Bazley's projection for a perturbed Coulomb problem in three dimensions

A particle in three dimensions has H = −∇² + V with V = V₀ + P, V₀ = −4/r and P = 4/(r + 1) (ħ²/2m = 1). E₀ is its lowest energy. Bound E₀ from below using only matrix elements of 1/P.

Bounds are rounded outwards (lower ones down, upper ones up). Gaps and percentages come from the rounded numbers as printed.

The ground state has no node, so work among radial states. Here ∇²ψ = ψ″ + 2ψ′/r, with weight r².

With V₀ alone the levels are eₙ = −4/(n + 1)², so E₀ ≥ −4. As P > 0, Cauchy–Schwarz gives P ≥ Σ|φᵢ⟩(M⁻¹)ᵢⱼ⟨φⱼ| over the first few eigenfunctions, with Mᵢⱼ = (φᵢ, φⱼ/P). This leaves all other levels unmoved. Here 1/P = r/4 + 1/4. In units of ‖φ₀‖², the weighted integral of rⁿe^(−kr) is 32(n + 2)!/k^(n + 3).

Start with φ₀ = e^(−2r):
  M₀₀ = ∫(1/4 + r/4)e^(−4r) = 1/4 + 3/16 = 7/16
The lowest level moves to −4 + 16/7 = −12/7, which is under e₁ = −1 and so bounds E₀.

Add φ₁ = (1 − r)e^(−r), of energy −1 and squared norm 8:
  M₀₁ = ∫(1/4 − r²/4)e^(−3r) = 16/27 − 64/81 = −16/81
  M₁₁ = ∫(1/4 − r/4 − r²/4 + r³/4)e^(−2r) = 2 − 3 − 6 + 15 = 8
On this span the operator is diag(e) + M⁻¹diag(‖φ‖²) = [[−76684/45415, 20736/45415], [2592/45415, 512/45415]]. Its characteristic equation 45415E² + 76172E − 2048 = 0 has no root below −1.704, which is under e₂ = −4/9 and so bounds E₀.

Upper bound. Take ψ = (1 + r)φ with φ = e^(−5r/2), where the prefactor cancels the denominator of P. Averaging over the normalized φ², ⟨rⁿ⁺¹⟩/⟨rⁿ⟩ = (n + 3)/5, so ⟨1/r⟩ = 5/2, ⟨r⟩ = 3/5 and ⟨r²⟩ = 12/25. Then
  norm = ⟨r² + 2r + 1⟩ = 12/25 + 6/5 + 1 = 67/25
  kinetic = ⟨25r²/4 + 15r/2 + 9/4⟩ = 3 + 9/2 + 9/4 = 39/4
  potential = ⟨−4 − 4/r⟩ = −4 − 10 = −14
and E₀ ≤ (39/4 − 14)/(67/25) = −425/268 < −1.585.

So −1.704 ≤ E₀ ≤ −1.585, a gap of 5.1% of the shift that P causes (2.35). Numerically (uncertified) E₀ ≈ −1.6531. On the same scale the lower bounds −4.000, −1.715 and −1.704 miss it by 100%, 2.6% and 2.2%, and the upper by 2.9%.